A Schur complement for the Ising model in a tilted field on a square pyramid

The bonds ⟨ij⟩ are 1–2, 1–4, 1–5, 2–3, 2–5, 3–4, 3–5, 4–5. With Pauli matrices, H = Σ J ZᵢZⱼ − Σ h Xᵢ − Σ b Zᵢ. Enclose the lowest eigenvalue E₀ for
  (a) J = 1; h = 1; b = 1
  (b) J = −2 on 1–2, 1–4, 2–3, 3–4 and −1 elsewhere; h = 1; b = 2

Bounds, including intermediate ones, are rounded outwards (lower ones down, upper ones up). Percentages come from the rounded numbers as printed.

(a) No off-diagonal element is positive, so by Perron–Frobenius some ground state is nonnegative and has every symmetry. Up to the site permutations (1 2 3 4) and (1 3), the amplitudes (with their weights) are ψ₁ on ↑↑↑↑↑ (1), ψ₂ on ↓↑↑↑↑ (4), ψ₃ on ↑↑↑↑↓ (1), ψ₄ on ↓↓↑↑↑ (4), ψ₅ on ↓↑↓↑↑ (2), ψ₆ on ↓↑↑↑↓ (4), ψ₇ on ↓↓↓↑↑ (4), ψ₈ on ↓↓↑↑↓ (4), ψ₉ on ↓↑↓↑↓ (2), ψ₁₀ on ↓↓↓↓↑ (1), ψ₁₁ on ↓↓↓↑↓ (4), ψ₁₂ on ↓↓↓↓↓ (1). The weight w counts the configurations that share an amplitude. H is symmetric for the squared norm Σ wψ², and ⟨H⟩ = Σ wψ(Hψ)/Σ wψ². On the amplitudes, H acts as
  (Hψ)₁ = 3ψ₁ − 4ψ₂ − ψ₃
  (Hψ)₂ = −ψ₁ − ψ₂ − 2ψ₄ − ψ₅ − ψ₆
  (Hψ)₃ = −ψ₁ − 3ψ₃ − 4ψ₆
  (Hψ)₄ = −2ψ₂ − ψ₄ − 2ψ₇ − ψ₈
  (Hψ)₅ = −2ψ₂ − 5ψ₅ − 2ψ₇ − ψ₉
  (Hψ)₆ = −ψ₂ − ψ₃ − 3ψ₆ − 2ψ₈ − ψ₉
  (Hψ)₇ = −2ψ₄ − ψ₅ − ψ₇ − ψ₁₀ − ψ₁₁
  (Hψ)₈ = −ψ₄ − 2ψ₆ + ψ₈ − 2ψ₁₁
  (Hψ)₉ = −ψ₅ − 2ψ₆ − 3ψ₉ − 2ψ₁₁
  (Hψ)₁₀ = −4ψ₇ + 3ψ₁₀ − ψ₁₂
  (Hψ)₁₁ = −ψ₇ − 2ψ₈ − ψ₉ + 5ψ₁₁ − ψ₁₂
  (Hψ)₁₂ = −ψ₁₀ − 4ψ₁₁ + 13ψ₁₂

Single out ψ₅, which has the lowest diagonal entry. Call its index a, and write Hₐₖ for the coefficient of ψₖ in (Hψ)ₐ. The block Q of the other amplitudes has no positive off-diagonal element. So for any positive vector u, it exceeds the diagonal matrix of the ratios dₖ = (Qu)ₖ/uₖ by a sum of squares. Eliminating those amplitudes then proves H ≥ E, if E is below every dₖ and Σₖ HₐₖHₖₐ/(dₖ − E) ≤ Hₐₐ − E. With u = (6, 10, 15, 7, 13, 8, 5, 15, 4, 3, 1) the ratios are −37/6, −43/10, −103/15, −48/7, −89/13, −29/8, −34/5, −77/15, −21/4, −19/3, −3, and E = −6.93 passes:
  2/(−43/10 + 6.93) + 2/(−29/8 + 6.93) + 1/(−77/15 + 6.93) ≤ 1.9222 ≤ −5 + 6.93 = 1.93.

For an upper bound, ψ = (6, 10, 14, 7, 27, 13, 8, 5, 15, 3, 3, 1) has Hψ = (−36, −70, −100, −48, −186, −88, −55, −34, −104, −24, −19, −2) and ⟨H⟩ = (−216 − 2800 − 1400 − 1344 − 10044 − 4576 − 1760 − 680 − 3120 − 72 − 228 − 2)/(36 + 400 + 196 + 196 + 1458 + 676 + 256 + 100 + 450 + 9 + 36 + 1) ≤ −6.8804. Second-order perturbation theory, Hₐₐ − Σₖ HₐₖHₖₐ/(Hₖₖ − Hₐₐ), gives −5 − 1/2 − 1/2 − 1/2 = −6.5, provably too high.

Hence −6.93 ≤ E₀ ≤ −6.8804, a gap of 2.6% of the trial energy's depth below the best unsymmetrized configuration (at −5). Numerically (uncertified) E₀ ≈ −6.8832, so the lower bound has 94% of the slack.

(b) Now
  (Hψ)₁ = −22ψ₁ − 4ψ₂ − ψ₃
  (Hψ)₂ = −ψ₁ − 8ψ₂ − 2ψ₄ − ψ₅ − ψ₆
  (Hψ)₃ = −ψ₁ − 10ψ₃ − 4ψ₆
  (Hψ)₄ = −2ψ₂ − 2ψ₄ − 2ψ₇ − ψ₈
  (Hψ)₅ = −2ψ₂ + 6ψ₅ − 2ψ₇ − ψ₉
  (Hψ)₆ = −ψ₂ − ψ₃ − 2ψ₈ − ψ₉
  (Hψ)₇ = −2ψ₄ − ψ₅ + 4ψ₇ − ψ₁₀ − ψ₁₁
  (Hψ)₈ = −ψ₄ − 2ψ₆ + 2ψ₈ − 2ψ₁₁
  (Hψ)₉ = −ψ₅ − 2ψ₆ + 10ψ₉ − 2ψ₁₁
  (Hψ)₁₀ = −4ψ₇ + 2ψ₁₀ − ψ₁₂
  (Hψ)₁₁ = −ψ₇ − 2ψ₈ − ψ₉ + 4ψ₁₁ − ψ₁₂
  (Hψ)₁₂ = −ψ₁₀ − 4ψ₁₁ − 2ψ₁₂

Single out ψ₁. With u = (1, …, 1) the ratios are −12, −14, −7, 1, −5, −1, −3, 5, −3, −1, −7, and E = −22.5 passes:
  4/(−12 + 22.5) + 1/(−14 + 22.5) ≤ 0.4986 ≤ −22 + 22.5 = 0.5.

With u = (3, 4, 1, 1, 1, 1, 1, 1, 1, 1, 1) the ratios are −28/3, −11, −11, −3, −10, −1, −3, 5, −3, −1, −7, and E = −22.4 passes:
  4/(−28/3 + 22.4) + 1/(−11 + 22.4) ≤ 0.3939 ≤ −22 + 22.4 = 0.4.

For an upper bound, ψ = (14, 1, 1, 0, 0, 0, 0, 0, 0, 0, 0, 0) has Hψ = (−313, −22, −24, −2, −2, −2, 0, 0, 0, 0, 0, 0) and ⟨H⟩ = (−4382 − 88 − 24)/(196 + 4 + 1) = −1498/67 ≤ −22.3582. Second-order perturbation theory gives −22 − 2/7 − 1/12 ≈ −22.369, within the bounds.

Hence −22.4 ≤ E₀ ≤ −22.3582, a gap of 12% of the trial energy's depth below the best unsymmetrized configuration (at −22). Numerically E₀ ≈ −22.3688, so the lower bound has 75% of the slack.